Bounding an observable with 2-RDM conditions: 8 electrons in 6 orbitals of 2-azetidinone with its C2–N bond stretched to 2.00 Å

2-azetidinone (C₃H₅NO, SMILES O=C1CCN1, with its heavy atoms numbered from the left), with its C2–N bond stretched from 1.35 to 2.00 Å. Bond lengths in Å: O–C2 1.16. We keep 8 electrons in 6 localized RHF/6-31G orbitals, and freeze the other 30. Filled in the mean field: 1 = σ(C2–N), 2 = π(O–C2), 3 = p(O), 4 = sp(N). Empty: 5 = π*(O–C2), 6 = σ*(O–C2–N).

H = Σ h_pq E_pq + ½ Σ (pq|rs)(E_pq E_rs − δ_qr E_ps), where E_pq = a_p†a_q + b_p†b_q, and a and b annihilate up and down electrons. Our bounds are for this finite model, defined by these rounded integrals, with h_pq = h_qp, (pq|rs) = (qp|rs) = (rs|pq) and all others zero. Repulsion integrals under 8 were replaced by their mean field. All energies are in millihartree.
h11 = −3058, h22 = −3290, h33 = −3338, h44 = −2929, h55 = −2788, h66 = −2832, h12 = 2, h13 = 104, h14 = −157, h16 = 6, h24 = 1, h25 = −194, h34 = −5, h36 = 81, h45 = 2, h46 = −94, h56 = 3
(11|11) = 554, (11|22) = 285, (11|33) = 275, (11|44) = 473, (11|55) = 346, (11|66) = 484, (22|22) = 604, (22|33) = 584, (22|44) = 190, (22|55) = 527, (22|66) = 395, (33|33) = 696, (33|44) = 192, (33|55) = 485, (33|66) = 399, (44|44) = 748, (44|55) = 225, (44|66) = 388, (55|55) = 562, (55|66) = 449, (66|66) = 522
(13|13) = 14, (14|14) = 39, (15|15) = 12, (16|16) = 149, (23|23) = 27, (25|25) = 156, (26|26) = 11, (35|35) = 14, (36|36) = 81, (46|46) = 26, (56|56) = 22
(11|14) = 32, (11|16) = 55, (11|25) = −59, (11|36) = 70, (11|45) = 12, (11|46) = 26, (22|13) = −22, (22|16) = −92, (22|25) = 106, (22|36) = −81, (22|45) = −24, (22|46) = 13, (33|13) = −14, (33|14) = 8, (33|16) = −81, (33|24) = −10, (33|25) = 139, (33|36) = −133, (33|45) = −21, (33|46) = 12, (44|13) = 35, (44|14) = 15, (44|16) = 153, (44|25) = −29, (44|36) = 58, (44|45) = 52, (55|13) = −34, (55|14) = 9, (55|16) = −113, (55|25) = −12, (55|36) = −16, (55|45) = −24, (55|46) = 17, (66|13) = −18, (66|14) = 18, (66|16) = −34, (66|25) = −43, (66|36) = 40, (66|46) = 21
(12|56) = 8, (13|16) = 42, (13|25) = 17, (13|36) = −9, (14|16) = 8, (14|34) = 8, (14|46) = 30, (15|26) = 8, (15|56) = −15, (16|25) = 23, (16|45) = 24, (23|35) = 14, (23|56) = −13, (24|25) = −11, (25|36) = −88, (26|35) = −10, (26|56) = −8

We want two-sided bounds on A = E61², twice the amplitude for moving a pair from σ(C2–N) to σ*(O–C2–N), in the lowest singlet. Which conditions matter for it? The variational 2-RDM (two-electron reduced density matrix) lower bound, or bootstrap, is a semidefinite program. Its unknowns are the one- and two-body moments (expectation values), and it minimizes ⟨H⟩ under conditions that the true state meets. The moments that it finds, the minimizer, need not be those of any state. They can be taken real, and averaged over spin rotations. We start with the sum rules ⟨N⟩ = 8, ⟨E_pq N⟩ = 8⟨E_pq⟩ and ⟨S²⟩ = 0, and with ⟨O†O⟩ ≥ 0 for every O that removes two electrons (the P condition), adds two (Q) or moves one (G). To bound A, we minimize ⟨A⟩ or ⟨−A⟩ instead, with the ceiling ⟨H⟩ ≤ −14869.00, which is just above the energy of the trial state. At each step we try further conditions, going on to larger ones, up to a limit, if none gains much. We shortlist them by their results, and from that list keep the cheapest that narrows the range at least half as much as the best. Tables also give the gain in the energy bound.

For orbital 1, say, α1 = a1†a1, β1 = b1†b1, α1′ = 1 − α1, n1 = E11, m1 = 2 − n1, and z1 and d1 project on zero and double occupation. A configuration lists the number of electrons in each orbital. We compare with a trial state, here the lowest singlet eigenvector, at −14869.009. Its main configurations, with their weights rounded down, are 222200 92.4%, 022202 2.6%, 202220 2.0%, 211211 1.3%, 220202 0.28%, 122111 0.17%. Numbers are computed in floating point unless they are called proved. Proved bounds are rounded outwards. Unproved energies and gains can be off by 1 in their last digit, as we round them so that they add up. Working uses the printed numbers, an expectation value given without working uses the unrounded moments, and a 0 may be a small number rounded.

The trial state has ⟨A⟩ = −0.3189. Adding λA to H, made Hermitian, would change its energy by λ⟨A⟩ − ½χλ² to second order, with χ = 1.99 per hartree. So actual states with a small extra energy g can shift ⟨A⟩ by about √(2χg). P, Q and G bound the energy by −14872.047, which is g = 3.047 below the ceiling, and that suggests a range of ±0.1101. Diagonalizing H + λA for all λ shows that actual singlet states within that g shift it by −0.1076 and +0.1124 at most.

Step 1. The range is −0.4339 to −0.2138, a width of 0.2201. We always look at the end that is further from the trial state's value. Here that is the lower end, the minimizer of ⟨A⟩. We show a few of the moments, rounded, in units of 10⁻⁴. We mostly pick ones that differ a lot from the trial state's, or that A or a test below depends on.
moment | meaning | trial state | minimizer
m1 | holes in σ(C2–N) | 610 | 1105
n6 | electrons in σ*(O–C2–N) | 868 | 1356
z1 | σ(C2–N) empty | 273 | 514
z2 | π(O–C2) empty | 223 | 251
m2n5 | holes in π(O–C2) times electrons in π*(O–C2) | 1068 | 1227
E61² | a pair from σ(C2–N) to σ*(O–C2–N) | −3189 | −4339
E51E56 | electrons from σ(C2–N) to π*(O–C2) and from σ*(O–C2–N) to π*(O–C2) | 6 | 93
Against the trial state, the minimizer changes the terms of H that move no electrons by +25.16. Among the others, it saves most on moving a pair from σ(C2–N) to σ*(O–C2–N) (−17.14).

In the first two steps we search separately for broken equations ⟨[H, E_pq]⟩ = 0, and may reserve a numbered test for one of them, even if other kinds of test promise more. To find the other numbered tests, we scan thousands of simple inequalities at the minimizer, and pick a few that it breaks, favouring short ones with a large estimated gain.

(1) An eigenstate's energy doesn't change to first order when sp(N) is rotated into σ(C2–N), so ⟨[H, E14]⟩ = 0. We write out the commutator's largest terms, with the moments as plain numbers, and add the others last.
⟨[H, E14]⟩ = ⟨−94 m1 + 123 E61E64 + 18 m1n6 − 64 z1 + 96 E41n6 + 123 E61E46 − 128 E41E61 + …⟩ = −94(0.1105) + 123(0.0466) + 18(0.2172) − 64(0.0514) + 96(0.0255) + 123(−0.0139) − 128(0.0062) + 1.38 ≈ −2.71, which is impossible.

(2) X = n5 − m2, the electrons in π(O–C2) and π*(O–C2) less 2, takes integer values, so X² ≥ X.
⟨X⟩ = ⟨n5 − m2⟩ = 743 − 680 = 63
⟨X²⟩ = ⟨m2 + n5 + 2 z2 + 2 d5 − 2 m2n5⟩ = 680 + 743 + 2(251) + 2(284) − 2(1227) = 39
⟨½X(X − 1)⟩ = ½(39) − ½(63) = −12, which is impossible. The trial state gives 3.9.

Erdahl's T1 condition is ⟨O†O + OO†⟩ ≥ 0 for any sum O of products of three annihilators. The three-body terms cancel.
(3) This tests the amplitude for moving two electrons from σ(C2–N) and σ*(O–C2–N) to π*(O–C2) with the T1 operators u = a2a5b5, v = a1a2b6 and w = b1a2a6, writing (u,v) for ⟨u†v + vu†⟩.
(u,u) = ⟨α2α5β5 + α2′α5′β5′⟩ = ⟨α2′ − α2′α5 − α2′β5 + α5β5⟩ = 340 − 340 − 274 + 284 = 10
(v,v) = ⟨α1α2β6 + α1′α2′β6′⟩ = ⟨β6 + α1′α2′ − α1′β6 − α2′β6⟩ = 678 + 25 − 534 − 62 = 107
(w,w) = ⟨β1α2α6 + β1′α2′α6′⟩ = ⟨α6 + β1′α2′ − β1′α6 − α2′α6⟩ = 678 + 33 − 534 − 60 = 117
(u,v) = ⟨−a5†b5†b6a1⟩ = −46
(u,w) = ⟨a5†b5†b1a6⟩ = 46
(v,w) = ⟨−a1†b6†b1a6⟩ = −17
For O = 4u + v − w, (O,O) = 16(10) + 107 + 117 + 8(−46) − 8(46) − 2(−17) = −318, which is impossible. The trial state gives 235.

T2 is like T1, but for products of a creator followed by two annihilators. Braces limit O to some orbitals. Three sets in braces give the orbitals for each of O's three factors. Doublet or quartet limits O to that spin. We can ask that a few orbitals have a positive reduced density matrix, with only the electron numbers and spins that the other orbitals can complete. Its higher moments are new unknowns, shared with any other condition on those orbitals. The Brillouin conditions are ⟨[H, E_pq]⟩ = 0, which holds in any eigenstate.
A condition's cost is its number of Lagrange multipliers: one for an equation or inequality, and r(r + 1)/2 for each spin block with r rows, which makes 2034 for P, Q and G.
To search for good orbitals for a type of condition, we estimate the gains of many choices for the end that we look at, solve with up to three of the most promising, and list the best for that end. Other candidates may just take the orbitals of a numbered test. In all we solve with 17 conditions, and list 9.
condition | cost | energy gain | least ⟨A⟩ | greatest ⟨A⟩ | width
(1) alone | 1 | 0.000 | −0.4314 | −0.2146 | 0.2168
(3) alone | 1 | 0.072 | −0.4325 | −0.2140 | 0.2185
(2) alone | 1 | 0.047 | −0.4331 | −0.2148 | 0.2183
density matrix of {2,5} | 15 | 0.047 | −0.4331 | −0.2148 | 0.2183
Brillouin conditions | 15 | 0.000 | −0.4278 | −0.2162 | 0.2116
quartet T2 on {1,3,6} | 45 | 0.112 | −0.4322 | −0.2161 | 0.2161
quartet T2 on {1,2,3,5,6}†{1,5}{2,5} | 120 | 0.138 | −0.4298 | −0.2149 | 0.2149
T1 on {1,2,5,6} | 220 | 0.207 | −0.4287 | −0.2150 | 0.2137
T2 on {1,5,6}†{2}{2,4,5,6} | 276 | 0.560 | −0.4218 | −0.2209 | 0.2009
The Brillouin conditions close 0% of the energy gap, and 4% of the range. We keep T2 on {1,5,6}†{2}{2,4,5,6}.

Step 2. We look at the lower end, the minimizer of ⟨A⟩.
moment | meaning | trial state | minimizer
m1 | holes in σ(C2–N) | 610 | 1053
n6 | electrons in σ*(O–C2–N) | 868 | 1299
m1n6 | holes in σ(C2–N) times electrons in σ*(O–C2–N) | 1177 | 2044
E52² | a pair from π(O–C2) to π*(O–C2) | −2831 | −2994
E61² | a pair from σ(C2–N) to σ*(O–C2–N) | −3189 | −4218

A triangle inequality says that the probabilities of an occupation pattern on three spin orbitals and of its opposite have a nonnegative sum. The stability condition is ⟨[O†, [H, O]]⟩ ≥ 0 for every combination O of the E_pq, which keeps N and S and so can't lower the energy.
We solve with 18 conditions, and list 10.
condition | cost | energy gain | least ⟨A⟩ | greatest ⟨A⟩ | width
Brillouin conditions | 15 | 0.005 | −0.4165 | −0.2235 | 0.1930
quartet T1 | 210 | 0.000 | −0.4218 | −0.2209 | 0.2009
T1 on {1,3,4,6} | 220 | 0.127 | −0.4194 | −0.2238 | 0.1956
all triangle inequalities | 440 | 0.000 | −0.4218 | −0.2209 | 0.2009
density matrix of {1,2,3,6} | 507 | 0.507 | −0.4117 | −0.2332 | 0.1785
stability condition | 666 | 0.000 | −0.4218 | −0.2209 | 0.2009
T2 on {1,2,5}†{1,3}{1,5,6} | 681 | 0.125 | −0.4190 | −0.2230 | 0.1960
T1 on {1,2,3,5,6} | 875 | 0.301 | −0.4151 | −0.2268 | 0.1883
T2 on {1,2,3,4,5}†{1,3,6}{1,3,6} | 1155 | 0.201 | −0.4173 | −0.2257 | 0.1916
quartet T2 on {1,2,3,4,6}†{1,3,5,6}{2,3,5,6} | 1275 | 0.773 | −0.4055 | −0.2393 | 0.1662
We keep the density matrix of {1,2,3,6}.

Step 3. We look at the lower end, the minimizer of ⟨A⟩. The unit is now 10⁻⁵.
moment | meaning | trial state | minimizer
m1 | holes in σ(C2–N) | 6099 | 9940
n6 | electrons in σ*(O–C2–N) | 8676 | 12563
m2n5 | holes in π(O–C2) times electrons in π*(O–C2) | 10684 | 11659
n5n6 | electrons in π*(O–C2) times electrons in σ*(O–C2–N) | 2460 | 3083
E61² | a pair from σ(C2–N) to σ*(O–C2–N) | −31886 | −41171

(4) This tests the amplitude for moving two electrons from π(O–C2) and π*(O–C2) to p(O) and σ*(O–C2–N) with the T2 operators u = b6†a2a5, v = b2†a2a3 and w = b1†a2a4.
(u,u) = ⟨α2α5β6′ + α2′α5′β6⟩ = ⟨α5 − α2′α5 + α2′β6 − α5β6⟩ = 3552 − 3284 + 663 − 851 = 80
(v,v) = ⟨α2β2′α3 + α2′β2α3′⟩ = ⟨β2′ − α2′β2′ + α2′α3′ − β2′α3′⟩ = 3292 − 2433 + 350 − 502 = 707
(w,w) = ⟨β1′α2α4 + β1α2′α4′⟩ = ⟨β1′ − β1′α2′ − β1′α4′ + α2′α4′⟩ = 4970 − 238 − 115 + 46 = 4663
(u,v) = ⟨−a3†b6†b2a5⟩ = −214
(u,w) = ⟨−a4†b6†b1a5⟩ = −473
(v,w) = ⟨−a4†b2†b1a3⟩ = −13
For O = 11u + 3v + w, (O,O) = 121(80) + 9(707) + 4663 + 66(−214) + 22(−473) + 6(−13) = −3902, which is impossible. The trial state gives 5430.

We solve with 15 conditions, and list 8.
condition | cost | energy gain | least ⟨A⟩ | greatest ⟨A⟩ | width
Brillouin conditions | 15 | 0.003 | −0.4072 | −0.2358 | 0.1714
T2 on {1,2,6}†{2}{3,4,5} | 216 | 0.010 | −0.4113 | −0.2334 | 0.1779
quartet T2 on {1,2,5,6} | 300 | 0.027 | −0.4109 | −0.2338 | 0.1771
density matrix of {2,3,5,6} | 507 | 0.831 | −0.3897 | −0.2544 | 0.1353
T1 on {1,2,3,5,6} | 875 | 0.158 | −0.4068 | −0.2355 | 0.1713
T1 on {2,5}{1,2,5,6}{1,3,4,5,6} | 1008 | 0.167 | −0.4066 | −0.2357 | 0.1709
T2 on {1,2,3,4,5,6}†{1,5}{1,2,6} | 2676 | 0.089 | −0.4084 | −0.2345 | 0.1739
all of T1 | 2695 | 0.456 | −0.3997 | −0.2429 | 0.1568
We keep the density matrix of {2,3,5,6}.

Step 4. We look at the lower end, the minimizer of ⟨A⟩. The unit is now 10⁻⁴.
moment | meaning | trial state | minimizer
m1 | holes in σ(C2–N) | 610 | 894
n6 | electrons in σ*(O–C2–N) | 868 | 1155
m1n6 | holes in σ(C2–N) times electrons in σ*(O–C2–N) | 1177 | 1738
E52² | a pair from π(O–C2) to π*(O–C2) | −2831 | −2901
E61² | a pair from σ(C2–N) to σ*(O–C2–N) | −3189 | −3897

T2′ extends T2 by letting each of its two squares add its own single annihilators, on any of the same orbitals, to O.
We solve with 13 conditions, and list 8.
condition | cost | energy gain | least ⟨A⟩ | greatest ⟨A⟩ | width
Brillouin conditions | 15 | 0.017 | −0.3850 | −0.2564 | 0.1286
density matrices of {1,2,4}, {1,2,5}, {1,3,4} and {1,3,5} | 364 | 0.000 | −0.3893 | −0.2544 | 0.1349
T1 on {2,5}{1,2,5,6}{1,3,4,5,6} | 1008 | 0.180 | −0.3828 | −0.2584 | 0.1244
quartet T2 on {1,2,3,5,6} | 1275 | 0.269 | −0.3795 | −0.2609 | 0.1186
all of T1 | 2695 | 0.385 | −0.3759 | −0.2653 | 0.1106
T2′ on {1,2,5,6} | 2928 | 0.065 | −0.3865 | −0.2552 | 0.1313
T2′ on {1,2,3,5,6}†{1,2,6}{1,5,6} | 3705 | 0.150 | −0.3836 | −0.2575 | 0.1261
T2′ on {1,2,3,4,5,6}†{1,3,6}{1,2,5,6} | 10263 | 0.672 | −0.3619 | −0.2750 | 0.0869
We keep all of T1.

Step 5. We look at the lower end, the minimizer of ⟨A⟩.
moment | meaning | trial state | minimizer
m1 | holes in σ(C2–N) | 610 | 834
n6 | electrons in σ*(O–C2–N) | 868 | 1094
m1n6 | holes in σ(C2–N) times electrons in σ*(O–C2–N) | 1177 | 1621
E61 | an electron from σ(C2–N) to σ*(O–C2–N) | −383 | −438
E61² | a pair from σ(C2–N) to σ*(O–C2–N) | −3189 | −3759

We solve with 22 conditions, and list 10. From a long list like this one we also drop some at random, but never the best of all for that end.
condition | cost | energy gain | least ⟨A⟩ | greatest ⟨A⟩ | width
Brillouin conditions | 15 | 0.021 | −0.3716 | −0.2669 | 0.1047
T2 on {1,2,3} | 423 | 0.000 | −0.3759 | −0.2653 | 0.1106
all triangle inequalities | 440 | 0.000 | −0.3759 | −0.2653 | 0.1106
density matrix of {1,4,5,6} | 507 | 0.125 | −0.3706 | −0.2695 | 0.1011
stability condition | 666 | 0.000 | −0.3759 | −0.2653 | 0.1106
quartet T2 on {1,2,4,5,6} | 1275 | 0.073 | −0.3730 | −0.2677 | 0.1053
T2 on {1,2,3,4,5}†{1,3,5}{1,2,5,6} | 6085 | 0.022 | −0.3748 | −0.2658 | 0.1090
T2′ on {1,2,3,5,6} | 10455 | 0.273 | −0.3643 | −0.2757 | 0.0886
T2 on {1,2,3,4,5,6}†{1,2,3,5,6}{1,2,3,5,6} | 13155 | 0.249 | −0.3648 | −0.2743 | 0.0905
T2′ on {1,2,3,4,5,6}†{1,2,5,6}{1,2,3,5,6} | 14076 | 0.549 | −0.3480 | −0.2895 | 0.0585
We keep T2′ on {1,2,3,4,5,6}†{1,2,5,6}{1,2,3,5,6}.

For comparison, we add whole conditions to P, Q and G in place of ours.
condition | cost | energy gap | width | width with the Brillouin conditions too
all of T1 | 2695 | 1.752 | 0.1679 | 0.1611
all of T2′ | 30201 | 0.087 | 0.0390 | 0.0373

For the conditions that we kept, the Lagrange multipliers write A and −A as constants plus terms with nonnegative expectation values (sum-of-squares certificates, too long to print). Rounding them and the trial state, checking in exact arithmetic and rounding the result outwards proves −0.3481 ≤ ⟨A⟩ ≤ −0.2895.